Bazley's bounds for two electrons on a 3-sphere, with screened Coulomb repulsion

Two electrons on the surface of a 3-sphere in ℝ⁴ have H = −½(∇₁² + ∇₂²) + V, with V = 1/(r + r³) along the chord r, for unit radius. E is the lowest level of symmetry ¹S, whose states are functions of r alone.

Bounds are rounded outwards (lower ones down, upper ones up). Gaps and other percentages come from the printed numbers.

Write the state as f(r) times the free state with orbital momenta 0 and 0. On f, H = K + V, and means ⟨…⟩ have the weight r²(4 − r²)^(1/2) on [0, 2]. Here Krᵏ = ¼k(k + 4) rᵏ − k(k + 1) rᵏ⁻², so Kr² = −6 + 3r² and Kr⁴ = −20r² + 8r⁴. ⟨Krᵏ⟩ = 0 and ⟨r⟩ = μ = (64/15)/π ≈ 1.358122 give ⟨r²⟩ = 2, ⟨r³⟩ = (16/7)μ, ⟨r⁴⟩ = 5, ⟨r⁵⟩ = (128/21)μ, ⟨r⁶⟩ = 14, ⟨r⁷⟩ = (4096/231)μ, ⟨r⁸⟩ = 42, ⟨r⁹⟩ = (163840/3003)μ and ⟨r¹¹⟩ = (524288/3003)μ.

K has eigenfunctions f₀ = 1, f₁ = 1 − (1/2)r² and f₂ = 1 − (4/3)r² + (1/3)r⁴, at 0, 3 and 8, and ⟨f₁²⟩ = ⟨1 − r² + (1/4)r⁴⟩ = 1 − 2 + 5/4 = 1/4 and ⟨f₂²⟩ = ⟨1 − (8/3)r² + (22/9)r⁴ − (8/9)r⁶ + (1/9)r⁸⟩ = 1 − 16/3 + 110/9 − 112/9 + 14/3 = 1/9. If P projects on the first n, Schwarz's inequality gives Bazley's V ≥ P(PV⁻¹P)⁻¹P. K plus this smaller operator is an n × n matrix with all other levels untouched, so its levels are lower bounds. V⁻¹ = r + r³ needs
⟨f₀|r + r³|f₀⟩ = ⟨r + r³⟩ = μ + (16/7)μ = (23/7)μ
⟨f₀|r + r³|f₁⟩ = ⟨r + (1/2)r³ − (1/2)r⁵⟩ = μ + (8/7)μ − (64/21)μ = −(19/21)μ
⟨f₁|r + r³|f₁⟩ = ⟨r − (3/4)r⁵ + (1/4)r⁷⟩ = μ − (32/7)μ + (1024/231)μ = (199/231)μ
⟨f₀|r + r³|f₂⟩ = ⟨r − (1/3)r³ − r⁵ + (1/3)r⁷⟩ = μ − (16/21)μ − (128/21)μ + (4096/693)μ = (37/693)μ
⟨f₁|r + r³|f₂⟩ = ⟨r − (5/6)r³ − (5/6)r⁵ + (5/6)r⁷ − (1/6)r⁹⟩ = μ − (40/21)μ − (320/63)μ + (10240/693)μ − (81920/9009)μ = −(2711/9009)μ
⟨f₂|r + r³|f₂⟩ = ⟨r − (5/3)r³ − (2/9)r⁵ + (14/9)r⁷ − (7/9)r⁹ + (1/9)r¹¹⟩ = (1477/3861)μ.
Normalized, V⁻¹ ≈ [[4.462, −2.458, 0.2175], [−2.458, 4.680, −2.452], [0.2175, −2.452, 4.676]], which is inverted before rounding.
n = 1 gives the level 1/((23/7)μ) ≈ 0.224 < 3, so E ≥ 0.224.
For n = 2, inverting and adding K gives [[0.3153, 0.1656], [0.1656, 3.3006]], with lowest eigenvalue 1.80795 − √(1.49265² + 0.1656²) ≈ 0.306 < 8, so E ≥ 0.306.
For n = 3, inverting and adding K gives [[0.353, 0.244, 0.111], [0.244, 3.463, 0.231], [0.111, 0.231, 8.330]], with lowest eigenvalue 0.333 < 15, so E ≥ 0.332.

Rayleigh–Ritz in the same functions gives upper bounds. Here are the bounds on E, with gaps relative to V's shift of this level, about 0.353.
n | lower | upper | gap
1 | 0.224 | 0.391 | 47%
2 | 0.306 | 0.359 | 15%
4 | 0.342 | 0.354 | 3.4%
8 | 0.3505 | 0.3528 | 0.65%
16 | 0.35215 | 0.35267 | 0.15%
32 | 0.35253 | 0.35266 | 0.037%
The last step divides the gap by 0.15/0.037 ≈ 4.1 ≈ 2^2.0, and 93% of the rest is the lower bound's, measured from the middle of the final enclosure. Even functions miss the cusp f′(0)/f(0) = 1/2. Inner projections and Rayleigh–Ritz on 8 powers of r, odd ones included (40 ms), give 0.352650681 ≤ E ≤ 0.352650696.